Delsarte–Yudin bounds for 16 particles on the sphere S² with the double-Gaussian potential exp(−r²) − 0.25 exp(−0.25r²)

N = 16 classical particles lie on the unit sphere in ℝ³, and r is the chord between two. The energy E sums exp(−r²) − 0.25 exp(−0.25r²) over all 120 pairs, and E₀ is its minimum. Particles may coincide.

Bounds, including those on the energy's second difference in N, are rounded outwards (lower ones down, upper ones up). Gaps and the slack on the trial come from the printed bounds, and shares of the slack are rounded so that they add up.

Write exp(−r²) − 0.25 exp(−0.25r²) as f(t), with t = x·y = 1 − r²/2. The zonal polynomials of S² are P₁ = t, P₂ = (3t² − 1)/2, P₃ = (5t³ − 3t)/2, P₄ = (35t⁴ − 30t² + 3)/8, P₅ = (63t⁵ − 70t³ + 15t)/8, … By the addition theorem, each structure factor S_k = 1 + (1/8) Σ_pairs P_k(t) is a sum of squares. For h = Σ c_k P_k,
E = 128 c₀ − 8 h(1) + Σ_pairs (f − h) + 8 Σ_(k≥1) c_k S_k,
so E₀ ≥ 128 c₀ − 8 h(1) if h ≤ f and c₁, c₂, … ≥ 0. Numerically f = 0.0874 + 0.318 P₁ + 0.225 P₂ + 0.0885 P₃ + 0.0246 P₄ + 0.00533 P₅ + 0.000951 P₆ + 0.000144 P₇ + (1.90×10⁻⁵) P₈ + … No coefficient with 1 ≤ k ≤ 20 is below −10⁻⁵.

Linear programs find h, and interval arithmetic proves h ≤ f. The dual optimum (uncertified) gives a particle w partners at each contact point t, and its first negative S_k shows the least degree worth trying next.
degree | t (w) with w ≥ 0.01 | f(t) | lower bound | next S_k ≤ −0.002 (k ≤ 30) | seconds
1 | −0.067 (15) | −0.028 | −3.39 | S₂ = −6.4 | 0.07
2 | −1 (3.7), 0.238 (11.3) | −0.074, 0.047 | 2.08 | S₃ = −6.3 | 0.1
3 | −0.617 (7.3), 0.45 (7.7) | −0.072, 0.143 | 4.671 | S₄ = −3.6 | 0.09
4 | −1 (1.6), −0.374 (7.3), 0.534 (6.1) | −0.074, −0.062, 0.196 | 5.1210 | S₅ = −2.7 | 0.09
5 | −0.823 (3.5), −0.181 (6.2), 0.575 (5.3) | −0.074, −0.044, 0.225 | 5.19267 | S₉ = −1.5 | 0.1
9 | −0.841 (3.1), −0.378 (2.4), −0.095 (4.3), 0.58 (5.1) | −0.074, −0.062, −0.033, 0.229 | 5.19458 | S₁₀ = −0.067 | 0.1
12 | −0.848 (3), −0.502 (1.3), −0.174 (4.8), 0.112 (0.83), 0.583 (5) | −0.074, −0.068, −0.043, 0.009, 0.231 | 5.19510 | S₁₆ = −1.3 | 0.1
16 | −0.852 (2.8), −0.607 (0.85), −0.293 (2.7), −0.093 (3.3), 0.221 (0.34), 0.584 (5) | −0.074, −0.072, −0.056, −0.032, 0.041, 0.232 | 5.19521 | S₁₈ = −0.64 | 0.2
30 | −0.856 (2.7), …, −0.338 (1.9), −0.128 (3.9), 0.149 (0.57), 0.584 (5) | −0.074, …, −0.059, −0.037, 0.019, 0.232 | 5.19524 | – | 0.3

The best of 300 descents has, numerically, the point group T, 2 kinds of site (12 + 4) and the Delaunay coordinations 5 (×12), 6 (×4). Its pairs lie at t = −0.927 (×6), −0.852 (×12), −0.712 (×6), −0.444 (×12), −1/3 (×6), −0.243 (×12), −0.193 (×12), 0.099 (×12), 0.414 (×12), 0.589 (×12), 0.632 (×12), 0.639 (×6), where f = −0.07419, −0.07441, −0.07363, −0.06576, −0.05887, −0.05109, −0.04572, 0.005538, 0.1230, 0.2358, 0.2708, 0.2770 (at the unrounded t). Its S_k start 0, 0, 0.00027, 0.00073, 0, 1.3, 3.4, 0.59. Its verified energy gives 5.19524 ≤ E₀ ≤ 5.20042. Random positions average 10.487, so the correlation energy (the amount that the upper bound saves) is 5.287. Relative to the correlation energy, the gap is 162% at degree 1, 59% at 2, 10% at 3, 1.5% at 4, 0.15% at 5, 0.11% at 9, 0.10% at 12, 0.099% at 16 and 0.098% at 30.

A short certificate is exactly
h = 0.086736 + 0.31625 P₁ + 0.22288 P₂ + 0.08619 P₃ + 0.02239 P₄ + 0.00388 P₅ + 0.00017 P₉,
with h ≤ f proved on 15 subintervals. It has h(1) = 0.738496 against f(1) = 0.75, so E₀ ≥ 5.19424. Its slack on the trial is 0.00618. From unrounded values, the S_k supply 27.4% of that, including S₃ (3.0%), S₄ (2.1%) and S₉ (22.3%). The table shares out the rest, assigning the trial's pairs to the nearest local minimum of f − h.
t | P₁, P₂, P₃, P₄, P₅, P₉ | f | h | pairs | share of slack
−0.838 | −0.838, 0.553, −0.214, −0.101, 0.324, 0.012 | −0.074405 | −0.074411 | 24 | 20.4%
−0.378 | −0.378, −0.286, 0.432, −0.071, −0.297, 0.14 | −0.061974 | −0.061975 | 30 | 1.5%
−0.104 | −0.104, −0.484, 0.153, 0.335, −0.185, −0.217 | −0.034029 | −0.034031 | 24 | 9.2%
0.58 | 0.58, 0.005, −0.382, −0.391, −0.103, −0.111 | 0.229064 | 0.229061 | 42 | 41.5%

The same h gives E₀ ≥ 0.043368N² − 0.369248N for every N.
N | lower | upper
14 | 3.3306 | 3.3422
15 | 4.2190 | 4.2308
16 | 5.19424 | 5.20042
17 | 6.25613 | 6.26494
18 | 7.40476 | 7.41369
With the best bounds for 16, this puts E₀(17) − 2E₀(16) + E₀(15) between 0.074 and 0.106.